Free energy of a four-state model with exclusions on the square lattice

Each site of the infinite square lattice is in one of the states a, b, c, d. Nearest neighbours may not form the pairs ac, ad, bb, cd or dd, in either order. The states have activities (1, 3, 2, 3). Bound κ = lim Z^(1/N), where Z sums these weights on a rectangle of N sites with free boundaries. The free energy per site is −kT ln κ.

Bounds are rounded outwards (lower ones down, upper ones up). Gaps and percentages come from the printed numbers.

Let λₙ and μₙ be the growth factors of Z per row on an open strip and on a cylinder, with rows of n sites. Building Z column by column instead uses a matrix S that is symmetric, because the weights are mirror symmetric. Rayleigh's principle for S, with half of a strip as trial vector, gives κ^(n−m) ≥ λₙ/λₘ for odd m < n, and tr Sⁿ gives κⁿ ≤ μₙ for even n (Calkin–Wilf).

Each growth factor is the top eigenvalue of a transfer matrix T. Rows equivalent under spatial symmetry form one class. Entry (i, j) sums the weights of all rows of class j that can follow one of class i. Rows that are forbidden, or that nothing can follow, are left out.

Strip of 1, on a, b, c, d: T = [1 3 0 0; 1 0 2 3; 0 3 2 0; 0 3 0 0] maps (34, 43, 46, 27) to (163, 207, 221, 129), so 129/27 ≤ λ₁ ≤ 207/43. Numerically, λ₁ ≈ 4.8031.
Strip of 2, on aa, ab, bc, bd, cc: T = [1 6 0 0 0; 1 3 6 9 0; 0 3 6 9 4; 0 3 6 9 0; 0 0 12 0 4] maps (4, 12, 14, 12, 11) to (76, 232, 272, 228, 212), so 76/4 ≤ λ₂ ≤ 272/14. Numerically, λ₂ ≈ 19.229. Closing it changes nothing, so μ₂ = λ₂.
Strip of 3, on aaa, aab, aba, abc, abd, bab, bcb, bcc, bdb, cbc, cbd, ccc, dbd: T = [1 6 3 0 0 9 0 0 0 0 0 0 0; 1 3 3 6 9 0 0 0 0 0 0 0 0; 1 6 0 0 0 9 18 0 27 0 0 0 0; 0 3 0 0 0 9 18 12 27 0 0 0 0; 0 3 0 0 0 9 18 0 27 0 0 0 0; 1 0 3 12 18 0 0 0 0 12 36 0 27; 0 0 3 12 18 0 0 0 0 12 36 8 27; 0 0 0 6 0 0 0 12 0 12 18 8 0; 0 0 3 12 18 0 0 0 0 12 36 0 27; 0 0 0 0 0 9 18 24 27 0 0 8 0; 0 0 0 0 0 9 18 12 27 0 0 0 0; 0 0 0 0 0 0 18 24 0 12 0 8 0; 0 0 0 0 0 9 18 0 27 0 0 0 0] maps (8, 9, 37, 41, 37, 53, 56, 26, 53, 47, 40, 30, 36) to (650, 725, 2978, 3255, 2943, 4253, 4485, 2082, 4245, 3780, 3228, 2436, 2916), so 3255/41 ≤ λ₃ ≤ 650/8. Numerically, λ₃ ≈ 80.270.
Cylinder of 3, on aaa, aab, bcc, ccc: T = [1 9 0 0; 1 6 0 0; 0 0 24 8; 0 0 36 8] has the characteristic factor x² − 32x − 96, so μ₃ = 16 + 4√22 ≈ 34.762.
Cylinder of 4, on aaaa, aaab, abab, abcb, abdb, bcbc, bcbd, bccc, bdbd, cccc: T = [1 12 18 0 0 0 0 0 0 0; 1 9 9 18 27 0 0 0 0 0; 1 6 9 36 54 36 108 0 81 0; 0 3 9 36 54 36 108 24 81 0; 0 3 9 36 54 36 108 0 81 0; 0 0 9 36 54 36 108 48 81 16; 0 0 9 36 54 36 108 24 81 0; 0 0 0 18 0 36 54 72 0 16; 0 0 9 36 54 36 108 0 81 0; 0 0 0 0 0 72 0 96 0 16] maps (5, 14, 83, 86, 83, 90, 86, 38, 83, 32) to (1667, 4667, 27665, 28530, 27618, 29912, 28488, 12680, 27576, 10640), so 28488/86 ≤ μ₄ ≤ 12680/38. Numerically, μ₄ ≈ 332.02.

Each eigenvalue lies between a Rayleigh quotient and the largest ratio (Tv)ᵢ/vᵢ of a positive vector (Collatz–Wielandt), and what follows uses those enclosures unrounded, or the exact values. The table takes the best m, and gives the least gap so far in ln κ over the estimated entropy, Δ ≈ 0.52 per site. The time at n = 5 includes finding μ₅.
n | m | κ ≥ | κ ≤ | gap/Δ | time
2 | 1 | 4.0033 | 4.3851 | 18% | <0.01 s
3 | 1 | 4.0880 | – | 13% | <0.01 s
4 | 3 | 4.2303 | 4.2687 | 1.7% | 0.01 s
5 | 3 | 4.2411 | – | 1.2% | 0.02 s
6 | 5 | 4.2597 | 4.2646 | 0.22% | 0.06 s
7 | 5 | 4.2612 | – | 0.15% | 0.06 s
8 | 7 | 4.26369 | 4.26432 | 0.028% | 2 s
9 | 7 | 4.26388 | – | 0.020% | 2 s

Parity matters here: μ₃^(1/3) = 3.264 is below κ.

Altogether 4.26388 ≤ κ ≤ 4.26432, so 1.45017 ≤ ln κ ≤ 1.45029. Averaging each interaction independently, like Pauling, gives κ ≈ 9 × (41/81)² = 2.3059, whose logarithm lies 118% of Δ below the lower bound.